A characteristic polynomial for the spin-3/2 XXZ model on a triangle

The bonds ⟨ij⟩ are 1–2, 1–3, 2–3. H = Σ J [Δ SᵢᶻSⱼᶻ − SᵢˣSⱼˣ − SᵢʸSⱼʸ], in the sector whose total Sᶻ is N below its maximum. Enclose the lowest eigenvalue E₀ for
  (a) N = 4; J = 4; Δ = 1
  (b) N = 4; J = 4; Δ = 2
  (c) N = 4; J = 4; Δ = 0
  (d) N = 4; J = 4; Δ = 4

Bounds are rounded outwards (lower ones down, upper ones up). Percentages come from the rounded numbers as printed.

(a) Label each site by its number m of steps down from Sᶻ = 3/2, and write each coefficient as ψ times the root of the product of the binomial coefficients C(3, m). No off-diagonal element is positive, so by Perron–Frobenius some ground state is nonnegative and has every symmetry. Up to the site permutations (1 2 3) and (1 2), the amplitudes (with their weights) are ψ₁ on 310 (18), ψ₂ on 220 (27), ψ₃ on 211 (81). The weight w counts the configurations that share an amplitude, times that product. H is symmetric for the squared norm Σ wψ², and ⟨H⟩ = Σ wψ(Hψ)/Σ wψ². On the amplitudes, H acts as
  (Hψ)₁ = −15ψ₁ − 12ψ₂ − 18ψ₃
  (Hψ)₂ = −8ψ₁ − 5ψ₂ − 24ψ₃
  (Hψ)₃ = −4ψ₁ − 8ψ₂ − 17ψ₃
The sums of the principal minors, size by size, are −15 − 5 − 17 = −37; −21 + 183 − 107 = 55; 1293. So q(x) = det(x − H) = x³ + 37x² + 55x − 1293.

Expand about a whole number just below the spectrum: q(−35 + u) = u³ − 68u² + 1140u − 768. The roots u are real because H is Hermitian, and positive because the signs alternate. With cₖ the coefficient of uᵏ, Σ 1/u = −c₁/c₀ and Σ 1/u² = (c₁² − 2c₀c₂)/c₀², and each sum exceeds the term of the lowest root. Σ 1/u = 95/64 gives E₀ ≥ −34.3264 (Newton's step), and Σ 1/u² = (1140² − 2·768·68)/768² gives E₀ ≥ −35 + 768/√1195152 ≥ −34.2975. The quotient of the sums is a weighted mean of the roots, so E₀ ≤ −35 + 1140·768/1195152 ≤ −34.2674. The trial state ψ = (5, 4, 3) has Hψ = (−177, −132, −103) and ⟨H⟩ = (−15930 − 14256 − 25029)/(450 + 432 + 729) = −6135/179 ≤ −34.2737.

Hence −34.2975 ≤ E₀ ≤ −34.2737, a gap of 0.094% of the trial energy's depth below the best unsymmetrized configuration (at −9). Numerically (uncertified) E₀ ≈ −34.2972, so the upper bound has 99% of the slack.

(b) Now
  (Hψ)₁ = −24ψ₁ − 12ψ₂ − 18ψ₃
  (Hψ)₂ = −8ψ₁ − 10ψ₂ − 24ψ₃
  (Hψ)₃ = −4ψ₁ − 8ψ₂ − 18ψ₃
The minors add to −24 − 10 − 18 = −52; 144 + 360 − 12 = 492; 432. So q(x) = x³ + 52x² + 492x − 432.

Now q(−40 + u) = u³ − 68u² + 1132u − 912. Σ 1/u = 283/228 gives E₀ ≥ −39.1944, and Σ 1/u² = (1132² − 2·912·68)/912² gives E₀ ≥ −40 + 912/√1157392 ≥ −39.1523. Their quotient gives E₀ ≤ −40 + 1132·912/1157392 ≤ −39.1080. The trial state ψ = (5, 3, 2) has Hψ = (−192, −118, −80) and ⟨H⟩ = (−17280 − 9558 − 12960)/(450 + 243 + 324) = −4422/113 ≤ −39.1327.

Hence −39.1523 ≤ E₀ ≤ −39.1327, a gap of 0.093% of the trial energy's depth below the best unsymmetrized configuration (at −18). Numerically E₀ ≈ −39.1517, so the upper bound has 97% of the slack.

(c) Now
  (Hψ)₁ = −6ψ₁ − 12ψ₂ − 18ψ₃
  (Hψ)₂ = −8ψ₁ − 24ψ₃
  (Hψ)₃ = −4ψ₁ − 8ψ₂ − 16ψ₃
The minors add to −6 − 16 = −22; −96 + 24 − 192 = −264; 384. So q(x) = x³ + 22x² − 264x − 384.

Now q(−31 + u) = u³ − 71u² + 1255u − 849. Σ 1/u = 1255/849 gives E₀ ≥ −30.3236, and Σ 1/u² = (1255² − 2·849·71)/849² gives E₀ ≥ −31 + 849/√1454467 ≥ −30.2961. Their quotient gives E₀ ≤ −31 + 1255·849/1454467 ≤ −30.2674. The trial state ψ = (7, 6, 5) has Hψ = (−204, −176, −156) and ⟨H⟩ = (−25704 − 28512 − 63180)/(882 + 972 + 2025) ≤ −30.2645.

Hence −30.2961 ≤ E₀ ≤ −30.2674, a gap of 0.095% of the upper bound's depth below the best unsymmetrized configuration (at 0). Numerically E₀ ≈ −30.2957, so the upper bound has 99% of the slack.

(d) Now
  (Hψ)₁ = −42ψ₁ − 12ψ₂ − 18ψ₃
  (Hψ)₂ = −8ψ₁ − 20ψ₂ − 24ψ₃
  (Hψ)₃ = −4ψ₁ − 8ψ₂ − 20ψ₃
The minors add to −42 − 20 − 20 = −82; 744 + 768 + 208 = 1720; −7680. So q(x) = x³ + 82x² + 1720x + 7680.

Now q(−52 + u) = u³ − 74u² + 1304u − 640. Σ 1/u = 163/80 gives E₀ ≥ −51.5093, and Σ 1/u² = (1304² − 2·640·74)/640² gives E₀ ≥ −52 + 640/√1605696 ≥ −51.4950. Their quotient gives E₀ ≤ −52 + 1304·640/1605696 ≤ −51.4802. The trial state ψ = (9, 4, 2) has Hψ = (−462, −200, −108) and ⟨H⟩ = (−74844 − 21600 − 17496)/(1458 + 432 + 324) = −2110/41 ≤ −51.4634.

Hence −51.4950 ≤ E₀ ≤ −51.4802, a gap of 0.096% of the upper bound's depth below the best unsymmetrized configuration (at −36). Numerically E₀ ≈ −51.4948, so the upper bound has 99% of the slack.